Ising model on the pyrochlore lattice, with J₁, J₂, J₃, J₃′ and J₄

The infinite pyrochlore lattice has sites (0,0,0), (1,1,0), (1,0,1), (0,1,1), repeated with periods (2,2,0), (2,0,2) and (0,2,2), with metric R² = x² + y² + z². Each site has a spin σ = ±1, and H = Σ J σᵢσⱼ, counting each pair once, with couplings labelled by symmetry class.

class | R² | example | pairs per site
1 | 2 | (0,0,0) to (1,1,0) | 3
2 | 6 | (0,0,0) to (2,−1,1) | 6
3 | 8 | (0,0,0) to (−2,2,0), no site at its midpoint | 3
3′ | 8 | (0,0,0) to (2,2,0), a site at its midpoint | 3
4 | 10 | (0,0,0) to (−3,1,0) | 6

Bound the ground-state energy per site, E₀, for (J₁, J₂, J₃, J₃′, J₄) = (12, 11, 2, −3, −2), (−5, 1, −1, 1, 1), (5, 2, 2, 1, −1) and (−3, 1, 1, −1, 1).

With spatial averages C = ⟨σᵢσⱼ⟩, the energy per site is E = 3J₁C₁ + 6J₂C₂ + 3J₃C₃ + 3J₃′C₃′ + 6J₄C₄. An inequality that holds in every state of a small cluster can be averaged over all the cluster's symmetry images. That makes it a linear constraint on these moments in any configuration, periodic or not. Below, a, b, c, … are the values on a cluster's sites, in order, and brackets give the classes of their pairs. Each step adds a constraint that the last optimum violates, and minimizes E again. The steps were picked from a wider search, with the final certificate known.

For (12, 11, 2, −3, −2), E = 36C₁ + 66C₂ + 6C₃ − 9C₃′ − 12C₄. Term by term, E ≥ −129 at the moments (C₁, C₂, C₃, C₃′, C₄) = (−1, −1, −1, 1, 1).
On the equilateral triangle a (2,2,0), b (1,0,1), c (3,1,2) [all pairs in class 2], ⟨(a+b+c)²⟩ = 3 + 6C₂ ≥ 1, as the sum is odd, so L₁ = 1 + 3C₂ ≥ 0. It was −2 at the last optimum; now linear programming gives E ≥ −85 at (−1, −1/3, −1, 1, 1).
On the equilateral triangle a (0,0,0), b (1,1,0), c (1,0,1) [all pairs in class 1], (a+b+c)² ≥ 1 gives L₂ = 1 + 3C₁ ≥ 0. It was −2; now E ≥ −61 at (−1/3, −1/3, −1, 1, 1).
On (3,0,−1), (0,0,0), (2,2,0) [ac in class 2; bc in 3′; ab in 4], (a−b+c)² ≥ 1 gives L₃ = 1 + C₂ − C₃′ − C₄ ≥ 0. It was −4/3; now E ≥ −49 at (−1/3, −1/3, −1, −1/3, 1).
On (0,0,0), (−2,2,0), (−2,0,2) [all pairs in class 3], (a+b+c)² ≥ 1 gives L₄ = 1 + 3C₃ ≥ 0. It was −2; now E ≥ −45 at (−1/3, −1/3, −1/3, −1/3, 1).
On (0,0,0), (−3,1,0), (0,1,1) [ac in 1; ab, bc in 4], (a−b+c)² ≥ 1 gives L₅ = 1 + C₁ − 2C₄ ≥ 0. It was −4/3; now E ≥ −43 at (−1/3, −1/3, −1/3, 1/3, 1/3).
On a (1,1,0), b (2,2,0), c (1,0,1), d (0,1,1), e (2,0,2) [ab, ac, ad, cd, ce in 1; ae, bc, bd, de in 2; be in 3], ⟨(a+b+c+d+e)²⟩ = 5 + 10C₁ + 8C₂ + 2C₃ ≥ 1, so L₆ = 2 + 5C₁ + 4C₂ + C₃ ≥ 0. It was −4/3; now E ≥ −35 at (−1/3, −1/3, 1, 1/3, 1/3).
On a (4,0,0), b (1,1,0), c (2,2,0), d (1,0,1), e (4,1,1) [ae, bc, bd in 1; cd, ce in 2; ac in 3; ab, ad, be, de in 4], ⟨(b+c+d−a−e)²⟩ = 5 + 6C₁ − 2C₃ − 8C₄ ≥ 1, so L₇ = 2 + 3C₁ − C₃ − 4C₄ ≥ 0. It was −4/3; now E ≥ −34 at (−1/3, −1/3, 1, 2/3, 0).
The certificate is E + 34 = 10L₁ + 9L₃ + (27/4)L₆ + (3/4)L₇, in which no term is negative. From above, a search of periodic cells suggests σ = −1 only at (0,1,−3), (−1,1,−2), (0,2,−2), (1,3,−2), (0,0,0), (1,1,0), (0,4,0), (1,5,0), (0,1,1), (1,4,1), (0,−1,3), (−1,0,3), (1,2,3), (0,3,3), (1,0,5), (0,2,6), with periods (2,−2,0), (4,4,0), (2,2,8) (32-site cell). Per cell 56 of 96, 128 of 192, 40 of 96, 32 of 96 and 64 of 192 pairs are antiparallel, and the moments are (−1/6, −1/3, 1/6, 1/3, 1/3), so E₀ = −34.
Relative to the ordering energy (a uniformly random configuration’s energy minus this one’s), 34, the gap went 279%, 150%, 79%, 44%, 32%, 26%, 2.9%, 0, and dropping one constraint reopens it to 59% (L₁), 21% (L₃), 26% (L₆) or 2.9% (L₇). The simpler choice of σ = −1 only where z ≡ 1 mod 2 (4-site cell) has moments (−1/3, −1/3, 1, 1, −1/3), so the certificate's nonzero term is L₇ = 4/3, and it lies (3/4)·(4/3) = 1 above the lower bound.

For (−5, 1, −1, 1, 1), E = −15C₁ + 6C₂ − 3C₃ + 3C₃′ + 6C₄. With L₁ to L₇, E ≥ −29 at (1, −1/3, 1, −1, −1).
On (−1,−1,0), (0,0,0), (1,0,1) [ab, bc in 1; ac in 2], (a−b+c)² ≥ 1 gives L₈ = 1 − 2C₁ + C₂ ≥ 0. It was −4/3; now E ≥ −21 at (1, 1, 1, −1, −1).
On (3,−1,0), (0,0,0), (2,2,0) [bc in 3′; ab, ac in 4], (a+b+c)² ≥ 1 gives L₉ = 1 + C₃′ + 2C₄ ≥ 0. It was −2; now E ≥ −15 at (1, 1, 1, −1, 0).
On (3,−1,0), (0,0,0), (1,1,0) [bc in 1; ac in 3; ab in 4], (a+b−c)² ≥ 1 gives L₁₀ = 1 − C₁ − C₃ + C₄ ≥ 0. It was −1; now E ≥ −12 at (1, 1, 0, −1, 0).
On (0,0,0), (1,1,0), (2,2,0) [ab, bc in 1; ac in 3′], (a−b+c)² ≥ 1 gives L₁₁ = 1 − 2C₁ + C₃′ ≥ 0. It was −2; now E ≥ −11 at (1/3, −1/3, 1/3, −1/3, −1/3).
On a (1,1,0), b (2,2,0), c (1,0,1), d (3,2,1), e (2,0,2) [ab, ac, bd, ce in 1; ad, ae, bc, de in 2; be, cd in 3], ⟨(a−b−c+d+e)²⟩ = 5 − 8C₁ + 8C₂ − 4C₃ ≥ 1, so L₁₂ = 1 − 2C₁ + 2C₂ − C₃ ≥ 0. It was −2/3; now E ≥ −21/2 at (1/2, 0, 0, 0, −1/2).
The certificate is E + 21/2 = (9/2)L₈ + (15/8)L₉ + (9/4)L₁₀ + (9/8)L₁₁ + (3/4)L₁₂. Take σ = −1 only where x + y − z ≡ 0, 2 mod 8 (8-site cell). Per cell 6 of 24, 24 of 48, 12 of 24, 12 of 24 and 36 of 48 pairs are antiparallel, which matches the optimum, so E₀ = −21/2.
Relative to the ordering energy, 21/2, the gap went 176%, 100%, 43%, 14%, 4.8%, 0, and dropping one constraint reopens it to 14% (L₈), 24% (L₉), 43% (L₁₀), 14% (L₁₁) or 4.8% (L₁₂). For general couplings the multipliers are (6J₃ + 6J₄ − 3J₁ − 6J₃′)/2 on L₈, (3J₁ + 12J₂ + 6J₃ + 6J₃′ + 18J₄)/8 on L₉, (6J₄ − 3J₁ − 12J₂ − 6J₃ − 6J₃′)/4 on L₁₀, (18J₃′ − 3J₁ − 12J₂ − 6J₃ − 18J₄)/8 on L₁₁ and (3J₁ + 12J₂ − 6J₃ + 6J₃′ − 6J₄)/4 on L₁₂. Varying J₂ alone, the proof holds for 3/4 ≤ J₂ ≤ 7/4.

For (5, 2, 2, 1, −1), E = 15C₁ + 12C₂ + 6C₃ + 3C₃′ − 6C₄. With L₁ to L₁₂, E ≥ −64/5 at (−1/15, −1/3, −1/3, −1, 7/15).
On the sites of L₉, (b+c−a)² ≥ 1 gives L₁₃ = 1 + C₃′ − 2C₄ ≥ 0. It was −14/15; now E ≥ −10 at (−1/3, 0, −1/3, −1, 0).
On a (0,0,0), b (1,1,0), c (2,2,0), d (1,0,1), e (0,1,1), f (2,0,2), g (0,2,2) [ab, ad, ae, bc, bd, be, de, df, eg in 1; bf, bg, cd, ce, dg, ef in 2; cf, cg, fg in 3; ac, af, ag in 3′], ⟨(a+b+c+d+e+f+g)²⟩ = 7 + 18C₁ + 12C₂ + 6C₃ + 6C₃′ ≥ 1, so L₁₄ = 1 + 3C₁ + 2C₂ + C₃ + C₃′ ≥ 0. It was −4/3; now E ≥ −46/5 at (−1/15, −1/3, −1/3, 1/5, 7/15).
On a (1,1,0), b (2,2,0), c (1,0,1), d (2,0,2), e (0,2,2) [ab, ac, cd in 1; ad, ae, bc, ce in 2; bd, be, de in 3], ⟨(a+b+c+d+e)²⟩ = 5 + 6C₁ + 8C₂ + 6C₃ ≥ 1, so L₁₅ = 2 + 3C₁ + 4C₂ + 3C₃ ≥ 0. It was −8/15; now E ≥ −26/3 at (−1/9, −1/3, −1/9, 1/9, 4/9).
The certificate is E + 26/3 = (2/3)L₁ + 3L₅ + 3L₁₄ + L₁₅. Take σ = −1 only at (0,−2,−2), (2,0,−2), (1,3,−2), (0,0,0), (1,1,0), (−2,2,0), (2,2,0), (−1,3,0), (3,3,0), (0,4,0), (1,5,0), (2,−1,1), (0,1,1), (3,2,1), (1,4,1), (1,−2,3), (0,−1,3), (−1,0,3), (3,0,3), (−2,1,3), (2,1,3), (1,2,3), (0,3,3), (1,1,4), with periods (4,4,0), (4,−4,0), (2,0,6) (48-site cell). Per cell 80 of 144, 192 of 288, 80 of 144, 64 of 144 and 80 of 288 pairs are antiparallel, which matches the optimum, so E₀ = −26/3.
Relative to the ordering energy, 26/3, the gap went 48%, 15%, 6.2%, 0, and dropping one constraint reopens it to 3.8% (L₁), 1.9% (L₅), 15% (L₁₄) or 6.2% (L₁₅). For general couplings the multipliers are (6J₂ + 2J₃′ − 2J₁ − 2J₃ − 2J₄)/3 on L₁, −3J₄ on L₅, (3J₁ − 3J₃ − 6J₃′ + 3J₄)/4 on L₆, 3J₃′ on L₁₄ and (5J₃ − J₁ − 2J₃′ − J₄)/4 on L₁₅. Varying J₃ alone, the proof holds for 6/5 ≤ J₃ ≤ 2.

For (−3, 1, 1, −1, 1), E = −9C₁ + 6C₂ + 3C₃ − 3C₃′ + 6C₄. With L₁ to L₁₅, E ≥ −15 at (1/3, −1/3, −1/3, 1, −1).
On (0,0,0), (2,2,0), (2,0,2) [bc in 3; ab, ac in 3′], (b+c−a)² ≥ 1 gives L₁₆ = 1 + C₃ − 2C₃′ ≥ 0. It was −4/3; now E ≥ −11 at (1/3, −1/3, −1/3, 1/3, −2/3).
On (2,1,−1), (3,−1,0), (0,0,0) [ab, ac in 2; bc in 4], (a+b+c)² ≥ 1 gives L₁₇ = 1 + 2C₂ + C₄ ≥ 0. It was −1/3; now E ≥ −43/4 at (5/12, −1/6, −1/3, 1/3, −2/3).
On (4,0,0), (2,2,0), (1,0,1) [bc in 2; ab in 3; ac in 4], (a+b+c)² ≥ 1 gives L₁₈ = 1 + C₂ + C₃ + C₄ ≥ 0. It was −1/6; now E ≥ −75/7 at (3/7, −1/7, −1/7, 3/7, −5/7).
On the tetrahedron a (0,1,1), b (0,0,0), c (3,−1,0), d (3,2,1) [ab in 1; bc, cd, da in 4], one of a = b, b ≠ c, c ≠ d, d ≠ a must fail. Their failure rates obey (1 − C₁)/2 + 3(1 + C₄)/2 ≥ 1, or L₁₉ = 2 − C₁ + 3C₄ ≥ 0. It was −4/7; now E ≥ −129/13 at (5/13, −3/13, −3/13, 5/13, −7/13).
On (0,0,0), (−1,3,0), (−3,0,1) [ab, ac in 4; bc in a further class 5, with R² = 14], (a+b+c)² ≥ 1 gives 1 + 2C₄ + C₅ ≥ 0. On a (2,0,−2), b (0,0,0), c (1,1,0), d (2,2,0), e (0,1,1) [bc, be, cd, ce in 1; ac, de in 2; ab in 3; ad, bd in 3′; ae in 5], ⟨(a+b+c−d−e)²⟩ = 5 − 4C₁ + 4C₂ + 2C₃ − 4C₃′ − 2C₅ ≥ 1, so 2 − 2C₁ + 2C₂ + C₃ − 2C₃′ − C₅ ≥ 0. Adding these two cancels C₅ and leaves L₂₀ = 3 − 2C₁ + 2C₂ + C₃ − 2C₃′ + 2C₄ ≥ 0. It was −4/13; now E ≥ −67/7 at (3/7, −1/7, −1/3, 5/21, −11/21).
On (0,0,0), (−1,3,0), (−3,0,1) [ab, ac in 4; bc in 5], (a+b+c)² ≥ 1 gives 1 + 2C₄ + C₅ ≥ 0. On a (2,0,−2), b (2,−2,0), c (0,0,0), d (1,1,0), e (0,1,1) [cd, ce, de in 1; ad in 2; ab, ac, bc in 3; bd in 4; ae, be in 5], ⟨(a+b+c+d−e)²⟩ = 5 − 2C₁ + 2C₂ + 6C₃ + 2C₄ − 4C₅ ≥ 1, so 2 − C₁ + C₂ + 3C₃ + C₄ − 2C₅ ≥ 0. Adding these two with weights 2 and 1 cancels C₅ and leaves L₂₁ = 4 − C₁ + C₂ + 3C₃ + 5C₄ ≥ 0. It was −4/21; now E ≥ −19/2 at (1/2, 0, −1/3, 1/3, −1/2).
The certificate is E + 19/2 = (1/8)L₄ + (21/8)L₈ + (3/8)L₁₉ + (3/2)L₂₀ + (3/8)L₂₁. Take σ = −1 only at (0,0,0), (1,1,0), (3,3,0), (1,0,1), (0,1,1), (0,2,2), (1,2,3), (0,3,3), with periods (2,0,2), (2,4,−2), (−2,4,2) (16-site cell). Per cell 12 of 48, 48 of 96, 32 of 48, 16 of 48 and 72 of 96 pairs are antiparallel, which matches the optimum, so E₀ = −19/2.
Relative to the ordering energy, 19/2, the gap went 58%, 16%, 13%, 13%, 4.5%, 0.75%, 0, and dropping one constraint reopens it to 7.4% (L₈), 1.1% (L₁₉), 4.5% (L₂₀) or 0.75% (L₂₁). Dropping just L₄ costs nothing. As C₃′ = 1/3 − (1/3)L₄ + (1/2)L₈ − (1/2)L₁₉ − (1/2)L₂₀ + (1/2)L₂₁, any configuration within ε of E₀ has 1/3 − (8/3)ε ≤ C₃′ ≤ 1/3 + (4/3)ε.

The searches whose results were kept took 2 s.